Certifying the spin gap of a 10-site piece of the triangular lattice in the Hubbard model

The sites, with one orbital each, lie on a triangular grid:

 1   2   3   4
   5       6
 7   8   9  10

The 14 nearest-neighbour bonds are 1–2–3–4, 7–8–9–10, 1–5, 2–5, 3–6, 4–6, 5–7, 5–8, 6–9 and 6–10. The Hamiltonian is H = −t Σ hᵢⱼ + U Σ nᵢ↑nᵢ↓, where hᵢⱼ = Σσ (c†ᵢσ cⱼσ + h.c.) hops along a bond. Here t = −1 and U = 2, so energies are in units of |t|.

For 12 electrons in this finite lattice model, E(S) is the lowest energy with total spin S. Which spin lies lowest, and by how much?

Bounds are rounded outwards (lower ones down, upper ones up). Gaps and percentages come from the rounded numbers.

The one-electron levels are −2, −1.618, −1.473, −1.303, −0.618, −0.463, 0.618, 1.618, 2.303 and 2.935, so 12 free electrons close a shell below a gap of 1.081. Site by site, the frontier orbitals are (0.31, −0.36, −0.36, 0.31, 0.22, 0.22, 0.31, −0.36, −0.36, 0.31) at −0.463 and (0.43, 0.26, −0.26, −0.43, 0, 0, −0.43, −0.26, 0.26, 0.43) at 0.618. The table has the first four of the five possible spins.

S | multiplets | free electrons | E(S) ≤ (Lanczos vector)
0 | 13,860 | −14.95 | −8.281
1 | 20,790 | −13.87 | −7.344
2 | 8,250 | −11.63 | −5.740
3 | 1,155 | −8.03 | −2.934

The trial states suggest Δ = E(1) − E(0) ≈ 0.937, but a positive lower bound on Δ needs a lower bound on E(1) above −8.281. We minimize ⟨H⟩ over moments for which ⟨A†B⟩ is a positive semidefinite matrix, and verify the dual solution in interval arithmetic. The sector enters as ⟨A†Z⟩ = 0 for Z = Σnᵢ − 12 and the total Sᶻ − S and S⁺, which annihilate a multiplet's top state. Moments are averaged over the four permutations of the sites that preserve H. Rung 0 draws A and B from 1, cᵢσ, nᵢ, nᵢ↑nᵢ↓, cᵢ↑cᵢ↓ and the spins Sᵢ, and each later rung adds a family, all together with adjoints, spin-rotated images and i ↔ j.

rung | added | moments | seconds | E(0) ≥ | E(1) ≥ | Δ ≥ | Δ ≤
0 | – | 104 and 183 | 0.1 | −10.949 | −9.868 | −1.587 | 3.605
1 | nᵢ↓cᵢ↑ on the 10 sites | 142 and 259 | 0.2 | −8.539 | −7.831 | 0.450 | 1.195
2 | Sᶻᵢcⱼ↑ + S⁻ᵢcⱼ↓ on the 14 bonds | 343 and 681 | 0.9 | −8.379 | −7.570 | 0.711 | 1.035
3 | Sᶻᵢcₖ↑ + S⁻ᵢcₖ↓ on the 16 pairs i, k two bonds apart | 750 and 1589 | 5.9 | −8.336 | −7.513 | 0.768 | 0.992
4 | nᵢcⱼ↑ on the 14 bonds | 1209 and 2544 | 18 | −8.324 | −7.469 | 0.812 | 0.980
5 | c†ᵢσ cⱼσ′ and cᵢσ cⱼσ′ on the 14 bonds | 1399 and 3047 | 24 | −8.323 | −7.463 | 0.818 | 0.979
6 | c†ⱼ↓cᵢ↑cᵢ↓ on the 14 bonds | 1969 and 4215 | 45 | −8.306 | −7.428 | 0.853 | 0.962

Rung 1 is the first to prove Δ > 0, and the last bracket is 12% as wide as the expected gap. For the other spins, rung 1 without the condition on S⁺ gives E(S) ≥ −6.104 for all S ≥ 2. So the ground state is a singlet, and these bounds put every other spin at least 0.853 higher. The differences of each rung's two lower bounds, 0.708, 0.809, 0.823, 0.855, 0.860 and 0.878 from rung 1 on, are only estimates. At rung 3, a rotation-invariant mixture with only ⟨S²⟩ ≥ 2 has 750 moments and gives E(1) ≥ −8.273, a loss of 0.760. Keeping Sᶻ = 1 but dropping the condition on S⁺ gives −7.513, with no loss at these digits.

Some uncertified moments at rung 6, beside the symmetry-averaged trial states', are:

moment | S = 0, optimum | S = 0, trial | S = 1, optimum | S = 1, trial
⟨Sᶻ₁⟩ | 0.000 | 0.000 | 0.163 | 0.164
⟨Sᶻ₂⟩ | 0.000 | 0.000 | 0.091 | 0.091
⟨Sᶻ₅⟩ | 0.000 | 0.000 | −0.008 | −0.009
⟨h₁₂⟩ | −1.415 | −1.429 | −1.004 | −1.006
⟨h₁₅⟩ | −0.931 | −0.930 | −1.017 | −1.033
⟨h₂₃⟩ | −0.662 | −0.642 | −0.975 | −1.008
⟨h₂₅⟩ | −0.930 | −0.932 | −0.825 | −0.809
electrons per orbital at −1.303 | 1.970 | 1.970 | 1.970 | 1.964
electrons per orbital at −0.618 | 1.938 | 1.943 | 1.843 | 1.958
electrons per orbital at −0.463 | 1.929 | 1.947 | 1.146 | 1.038
electrons per orbital at 0.618 | 0.109 | 0.088 | 0.939 | 0.985

For other values of U the first rungs give these lower bounds on Δ.

U | E(0) ≤ | E(1) ≤ | difference | rung 1 | rung 2 | rung 3 | rung 4
−8 | −52.416 | −47.685 | 4.731 | 2.865 | 3.305 | 3.462 | 3.861
−2 | −22.742 | −21.315 | 1.427 | 0.955 | 1.071 | 1.121 | 1.277
1 | −11.484 | −10.489 | 0.995 | 0.819 | 0.911 | 0.938 | 0.958
4 | −2.518 | −1.678 | 0.840 | −0.140 | 0.380 | 0.463 | 0.536
8 | 7.395 | 8.074 | 0.679 | −0.722 | 0.000 | 0.104 | 0.231
16 | 24.850 | 25.364 | 0.514 | −1.069 | −0.262 | −0.139 | 0.020